The total spin of the ground state of a Heisenberg magnet on a triangle with three tails

Site i has spin sᵢ and spin vector Sᵢ (ħ = 1). How large can the total spin of a ground state be, and how much does a larger spin cost?
  (a) H = S₁·S₂ + S₁·S₃ + 2S₁·S₄ + S₂·S₃ + 2S₂·S₅ + 2S₃·S₆, with spin 1 on sites 1, 2 and 3; 1/2 on sites 4, 5 and 6
  (b) H = 2S₁·S₂ + 2S₁·S₃ + 3S₁·S₄ + 2S₂·S₃ + 3S₂·S₅ + 3S₃·S₆, with all spins 1/2

(a) First take the state with
  S₁ + S₆ (spin 3/2) and S₃ + S₄ (spin 3/2) coupled to spin 0, with scalar product −15/4
  S₂ and S₅ coupled to spin 1/2 up, with scalar product −1 and ⟨S₂ᶻ⟩ = 2/3, ⟨S₅ᶻ⟩ = −1/6
In a group of sites at its largest spin p, Sᵢ acts as sᵢ/p times the group's spin, and an inner bond gives sᵢsⱼ. The moments follow from a rule: if spins p and q are coupled to total spin S with Sᶻ = S, the first has the mean z component [S(S+1) + p(p+1) − q(q+1)]/(2S + 2). A bond between separate factors of the state gives ⟨Sᵢᶻ⟩⟨Sⱼᶻ⟩. This gives ⟨H⟩ = −5/3 + 2·(−5/6) + 2·(−1) + 2·(−5/6) = −7.

Over all pairs of a group with total spin S, Σ Sᵢ·Sⱼ = [S(S+1) − Σ sᵢ(sᵢ+1)]/2. Two groups of sites whose spins add up to p and q have, at total spin S, a scalar product of at least [S(S+1) − p(p+1) − q(q+1)]/2. When a block's field μ equals one of its allowed values of S, S(S+1)/2 − μS is least there. A multiplet of spin 5/2 or more has a member with Σᵢ Sᵢᶻ ≥ 5/2. On it, write H as the sum of the left sides in
  −S₄ᶻ ≥ −1/2
  −S₅ᶻ ≥ −1/2
  −S₆ᶻ ≥ −1/2
  2[S₁·S₄ − (3/2)(S₁ + S₄)ᶻ] ≥ 2[(15/4 − 2 − 3/4)/2 − 9/4] = −7/2
  2[S₂·S₅ − (3/2)(S₂ + S₅)ᶻ] ≥ −7/2
  2[S₃·S₆ − (3/2)(S₃ + S₆)ᶻ] ≥ −7/2
  S₁·S₂ + S₁·S₃ + S₂·S₃ − (S₁ + S₂ + S₃)ᶻ ≥ (2 − 3·2)/2 − 1 = −3
  4Σᵢ Sᵢᶻ ≥ 10
The shared terms add up: −1 − 2·(3/2) + 4 = 0 for S₄ᶻ, S₅ᶻ, S₆ᶻ; −2·(3/2) − 1 + 4 = 0 for S₁ᶻ, S₂ᶻ, S₃ᶻ. So its energy is at least −5.

Every ground state therefore has spin at most 3/2, and reaching spin 5/2 costs at least −5 + 7 = 2. Numerically (uncertified) the two energies are −7.595 and −2.584, so that is 40% of the true cost.

(b) First take 5a − b − c, where a = (1,4)(2,5)(3,6), b = (1,5)(2,6)(3,4), c = (1,6)(2,4)(3,5) are products of singlets (↑↓ − ↓↑)/√2. Between two of them, Sᵢ·Sⱼ is −3/4 or 3/4 times the overlap if their bonds link i to j in an odd or even number of steps, and otherwise 0. So
  ⟨a|H|a⟩ = (3/4)(−3 − 3 − 3) = −27/4
  ⟨a|b⟩ = 1/4, ⟨a|H|b⟩ = (3/16)(2 + 2 − 3 + 2 − 3 − 3) = −9/16
  ⟨a|c⟩ = 1/4, ⟨a|H|c⟩ = (3/16)(2 + 2 − 3 + 2 − 3 − 3) = −9/16
  ⟨b|H|b⟩ = (3/4)(0) = 0
  ⟨b|c⟩ = 1/4, ⟨b|H|c⟩ = (3/16)(2 + 2 − 3 + 2 − 3 − 3) = −9/16
  ⟨c|H|c⟩ = (3/4)(0) = 0
and ⟨H⟩ = [25·(−27/4) − 10·(−9/16) − 10·(−9/16) + 2·(−9/16)]/[25 − 10·(1/4) − 10·(1/4) + 1 + 2·(1/4) + 1] = −7.05.

A multiplet of spin 1 or more has a member with Σᵢ Sᵢᶻ ≥ 1. On it, write H as the sum of the left sides in
  3[S₁·S₄ − (S₁ + S₄)ᶻ] ≥ 3[(2 − 2·(3/4))/2 − 1] = −9/4
  3[S₂·S₅ − (S₂ + S₅)ᶻ] ≥ −9/4
  3[S₃·S₆ − (S₃ + S₆)ᶻ] ≥ −9/4
  2[S₁·S₂ + S₁·S₃ + S₂·S₃] ≥ 2(3/4 − 3·(3/4))/2 = −3/2
  3Σᵢ Sᵢᶻ ≥ 3
Here −3 + 3 = 0 for S₁ᶻ, S₄ᶻ, S₂ᶻ, S₅ᶻ, S₃ᶻ, S₆ᶻ. So its energy is at least −21/4 = −5.25.

Every ground state therefore has spin 0, and reaching spin 1 costs at least −21/4 + 141/20 = 9/5 = 1.8. Numerically the two energies are −7.104 and −4.666, so that is 74% of the true cost.